Does a stack of three dielectric layers reflect at every angle up to 90°?

An infinite stack of period 1 has thicknesses d = 0.1, 0.7 and 0.2 and permittivities ε = 12.5, 2 and 4. Let ν be the period over the vacuum wavelength, and λ = (2πν)². Light that has angle θ in vacuum obeys −(p u′)′ = λ w u, with p = 1 and w = ε − sin²θ for TE waves, or p = 1/ε and w = 1 − sin²θ/ε for TM waves. The first gap runs from ν₁ to ν₂. Is any frequency in it for both polarizations and all θ ≤ 90°?

Bounds are rounded outwards (lower ones down, upper ones up). Percentages come from the printed numbers.

As θ grows w falls, so by min–max every edge rises, and only ν₂ at 0° and ν₁ at 90° matter. At 0° the two polarizations have the same bands, so start there with TE. The edges are the two lowest antiperiodic eigenvalues λⱼ = 1/xⱼ, and by Hadamard's theorem the period's transfer matrix has (2 + tr T)/4 = Π(1 − λxⱼ). A layer with r = d/p, m = wd and φ² = λrm multiplies (u, pu′) by [[cos φ, r sin φ/φ], [−λm sin φ/φ, cos φ]]. The running product T is a power series with exact rational coefficients, shown here cut short and rounded:

through layer | r | m | T₁₁ | T₁₂ | T₂₁ | T₂₂
1 | 0.1 | 1.25 | 1 − 0.0625λ + 0.00065104λ² | 0.1 − 0.0020833λ | −1.25λ + 0.026042λ² | 1 − 0.0625λ + 0.00065104λ²
2 | 0.7 | 1.4 | 1 − 1.4275λ + 0.23244λ² | 0.8 − 0.20917λ | −2.65λ + 0.95471λ² | 1 − 0.6925λ + 0.097076λ²
3 | 0.2 | 0.8 | 1 − 2.0375λ + 0.55278λ² | 1 − 0.417λ | −3.45λ + 2.3300λ² | 1 − 1.4125λ + 0.33794λ²

The full, unrounded product has
(2 + tr T)/4 ≈ 1 − 0.8625 λ + 0.22268073 λ² − 0.022717172 λ³ + 0.0012362911 λ⁴ − 4.1796217×10⁻⁵ λ⁵ + …

The xⱼ are the Green's operator's eigenvalues, all positive, and Newton's identities give its traces sₙ = Σ xⱼⁿ:
s₁ = Σr Σm/4 = 1×3.45/4 = 0.8625
s₂ ≈ 0.8625 s₁ − 0.22268073 × 2 ≈ 0.29854479
s₃ ≈ 0.8625 s₂ − 0.22268073 s₁ + 0.022717172 × 3 ≈ 0.13358427
s₄ ≈ 0.8625 s₃ − 0.22268073 s₂ + 0.022717172 s₁ − 0.0012362911 × 4 ≈ 0.063384658
s₅ ≈ 0.8625 s₄ − 0.22268073 s₃ + 0.022717172 s₂ − 0.0012362911 s₁ + 4.1796217×10⁻⁵ × 5 ≈ 0.030847398

Since x₁ ≤ s₁, ν₁ ≥ 0.171 (Lyapunov, Krein). The ratio sₙ/sₙ₋₁ bounds x₁ from below, being a weighted mean of the xⱼ. Likewise the roots of (s₃ − xs₂)(s₅ − xs₄) = (s₄ − xs₃)² are Ritz values, and bound x₁ and x₂ from below. From these s₂ to s₅, x² − 0.6881817x + 0.09561578 ≈ 0, so x₁ ≥ 0.49503 and x₂ ≥ 0.193. Each leaves less of s₅ for the other: x₁⁵ + x₂⁵ ≤ s₅, with x₂ ≤ x₁, gives x₁ ≤ 0.49784 and x₂ ≤ 0.257. The exact traces confirm all four. Without rounding, in terms of ν = 1/(2π√x), and ending at other traces, against a true gap of about 0.11317 (uncertified, from the roots of 2 + tr T):

last trace | ν₁ | ν₂ | share of the gap proved
1 | ≥ 0.171 | ≥ 0.242 | none
2 | [0.215, 0.271] | ≥ 0.256 | none
3 | [0.222, 0.238] | ≥ 0.267 | 25.6%
4 | [0.2247, 0.2296] | [0.283, 0.543] | 47.2%
5 | [0.22556, 0.22621] | [0.313, 0.363] | 76.7%
6 | [0.225739, 0.225791] | [0.3329, 0.3424] | 94.6%
7 | [0.2257544, 0.2257582] | [0.3378, 0.3395] | 99.0%
8 | [0.2257555, 0.2257559] | [0.33874, 0.33903] | 99.8%
9 | [0.2257556, 0.2257558] | [0.338897, 0.338945] | 99.97%

For TM at 90°:

through layer | r | m | T₁₁ | T₁₂ | T₂₁ | T₂₂
1 | 1.25 | 0.092 | 1 − 0.0575λ + 0.00055104λ² | 1.25 − 0.023958λ | −0.092λ + 0.0017633λ² | 1 − 0.0575λ + 0.00055104λ²
2 | 1.4 | 0.35 | 1 − 0.4313λ + 0.037630λ² | 2.65 − 0.52504λ | −0.442λ + 0.073012λ² | 1 − 0.74λ + 0.068757λ²
3 | 0.8 | 0.15 | 1 − 0.8449λ + 0.12959λ² | 3.45 − 1.2920λ | −0.592λ + 0.16723λ² | 1 − 1.1975λ + 0.20046λ²

The full, unrounded product has
(2 + tr T)/4 ≈ 1 − 0.5106 λ + 0.0825132 λ² − 0.00529400 λ³ + 0.000181605 λ⁴ − 3.87433×10⁻⁶ λ⁵ + …

s₁ = Σr Σm/4 = 3.45×0.592/4 = 0.5106
s₂ ≈ 0.5106 s₁ − 0.0825132 × 2 ≈ 0.0956860
s₃ ≈ 0.5106 s₂ − 0.0825132 s₁ + 0.00529400 × 3 ≈ 0.0226080
s₄ ≈ 0.5106 s₃ − 0.0825132 s₂ + 0.00529400 s₁ − 0.000181605 × 4 ≈ 0.00562498
s₅ ≈ 0.5106 s₄ − 0.0825132 s₃ + 0.00529400 s₂ − 0.000181605 s₁ + 3.87433×10⁻⁶ × 5 ≈ 0.00143986

From these s₂ to s₅, x² − 0.39118x + 0.033639 ≈ 0, so x₁ ≥ 0.26353 and x₂ ≥ 0.127. Then x₁ ≤ 0.26894 and x₂ ≤ 0.176. The exact traces confirm all four. Without rounding, in terms of ν = 1/(2π√x), and ending at other traces, against a true gap of about 0.09951:

last trace | ν₁ | ν₂ | share of the gap proved
1 | ≥ 0.222 | ≥ 0.314 | none
2 | [0.286, 0.368] | ≥ 0.340 | none
3 | [0.299, 0.328] | ≥ 0.346 | 18.1%
4 | [0.304, 0.318] | [0.355, 0.750] | 37.2%
5 | [0.3069, 0.3101] | [0.379, 0.446] | 69.2%
6 | [0.30788, 0.30821] | [0.400, 0.413] | 92.2%
7 | [0.307991, 0.308019] | [0.4064, 0.4083] | 98.9%
8 | [0.3080009, 0.3080032] | [0.40734, 0.40761] | 99.8%
9 | [0.3080017, 0.3080020] | [0.407485, 0.407525] | 99.97%

So ν₁ at 90° lies in [0.3080017, 0.3080020] for TM, and nine traces likewise put it in [0.2516, 0.2517] for TE, against [0.338897, 0.338945] for ν₂ at 0°. Hence 0.3080020 < ν < 0.338897 is in the gap throughout, which is 27% of the gap proved at 0°.